An organic radical with 6 nuclei, in a field

An electron spin 1/2 has H = 10 Sᶻ + Σ A S·I (model values, MHz) with 2 × ¹³C (I = 1/2, A = 10) and 4 × ¹⁹F (I = 1/2, A = 2). Bound the lowest energy E at M = Sᶻ + Σ Iᶻ = −3/2, 1/2 and 3/2.

Bounds are rounded outwards (lower ones down, upper ones up), and the pieces' minima and the coefficients in Hψ/ψ are rounded down. Gains and percentages come from the printed bounds.

A star of bonds has no sign problem, so by Perron–Frobenius each group's total spin K is maximal in the lowest state, K = (1, 2). Give each a piece A S·K + βSᶻ − μm, with m = Sᶻ + Kᶻ. These sum to H − μM if Σβ = 10 + μ, and then E ≥ μM + the sum of their minima. Their lower Breit–Rabi levels are −A/4 − μm − ½√(A²(K+½)² + 2Aβm + β²), or AK/2 ± β/2 − μm in the stretched states m = ±(K+½). With μ = 0, β = (9, 1) gives E ≥ −12.450 − 3.329 = −15.779 at every M.

Barta's bound is E ≥ min Hψ/ψ for any ψ > 0, with the off-diagonal elements made negative. View a group as 2K qubits with n up, and take ψ = Π zⁿ. To the diagonal energy, flip-flops add −Σ|A|z(2K − n)/2 with the electron up, and −Σ|A|n/(2z) with it down.

M = −3/2. The basis state Sᶻ = −1/2, Kᶻ = (1, −2) gives E ≤ −(10 + 10×1 − 2×2)/2 = −8. With μ = −1.5 the minima are:
  A = 10, β = 4.7, at m = 1/2: −2.5 + 0.75 − ½√(15² + 47 + 4.7²) ≥ −10.325
  A = 2, β = 3.8, at m = −3/2: −0.5 − 2.25 − ½√(5² − 22.8 + 3.8²) ≥ −4.790
So E ≥ −10.325 − 4.790 + 2.25 = −12.865. With z = (1.4, 0.13), Hψ/ψ is at least:
  electron up, Σn = 1: −16.52 + 12n₁ + 1.13n₂, least at (0, 1): −15.39
  electron down, Σn = 2: 2 − 8.572n₁ − 8.693n₂, least at (0, 2): −15.386
So E ≥ −15.39 by Barta. Diagonalizing 5 states certifies [−11.7460, −11.7459], with ⟨Kᶻ⟩ ≈ (0.63, −1.86).

M = 1/2. The basis state Sᶻ = −1/2, Kᶻ = (1, 0) gives E ≤ −(10 + 10×1)/2 = −10. With μ = −0.65 the minima are:
  A = 10, β = 5.35, at m = 1/2: −2.5 + 0.325 − ½√(15² + 53.5 + 5.35²) ≥ −10.938
  A = 2, β = 4, at m = −1/2: −0.5 − 0.325 − ½√(5² − 8 + 4²) ≥ −3.698
So E ≥ −10.938 − 3.698 − 0.325 = −14.961. With z = (1.6, 2.3), Hψ/ψ is at least:
  electron up, Σn = 3: −27.2 + 13n₁ + 3.3n₂, least at (0, 3): −17.3
  electron down, Σn = 4: 2 − 8.125n₁ − 1.435n₂, least at (2, 2): −17.12
So E ≥ −17.3 by Barta. Diagonalizing 6 states certifies [−13.2736, −13.2735], with ⟨Kᶻ⟩ ≈ (0.77, 0.07).

M = 3/2. The basis state Sᶻ = −1/2, Kᶻ = (1, 1) gives E ≤ −(10 + 10×1 + 2×1)/2 = −11. With μ = −0.4 the minima are:
  A = 10, β = 7, at m = 1/2: −2.5 + 0.2 − ½√(15² + 70 + 7²) ≥ −11.574
  A = 2, β = 2.6, at m = 3/2: −0.5 + 0.6 − ½√(5² + 15.6 + 2.6²) ≥ −3.341
So E ≥ −11.574 − 3.341 − 0.6 = −15.515. With z = (1.86, 13.3), Hψ/ψ is at least:
  electron up, Σn = 4: −73.8 + 14.3n₁ + 14.3n₂, least at (2, 2): −16.6
  electron down, Σn = 5: 2 − 7.689n₁ − 1.076n₂, least at (2, 3): −16.606
So E ≥ −16.606 by Barta. Diagonalizing 5 states certifies [−13.9048, −13.9047], with ⟨Kᶻ⟩ ≈ (0.84, 1.03).

Each bound's distance from the upper end of E's enclosure, relative to that end's gain below the basis state. The last two bounds optimize a log ψ that is quadratic in the n's:
M | gain | pieces | Barta | quadratic, lower | quadratic, upper
−3/2 | 3.7459 | 30% | 97.3% | −11.7460 (<0.01%) | −11.7459 (<0.01%)
1/2 | 3.2735 | 52% | 123% | −13.53 (7.8%) | −13.2704 (0.095%)
3/2 | 2.9047 | 55% | 93% | −13.9048 (<0.01%) | −13.9047 (<0.01%)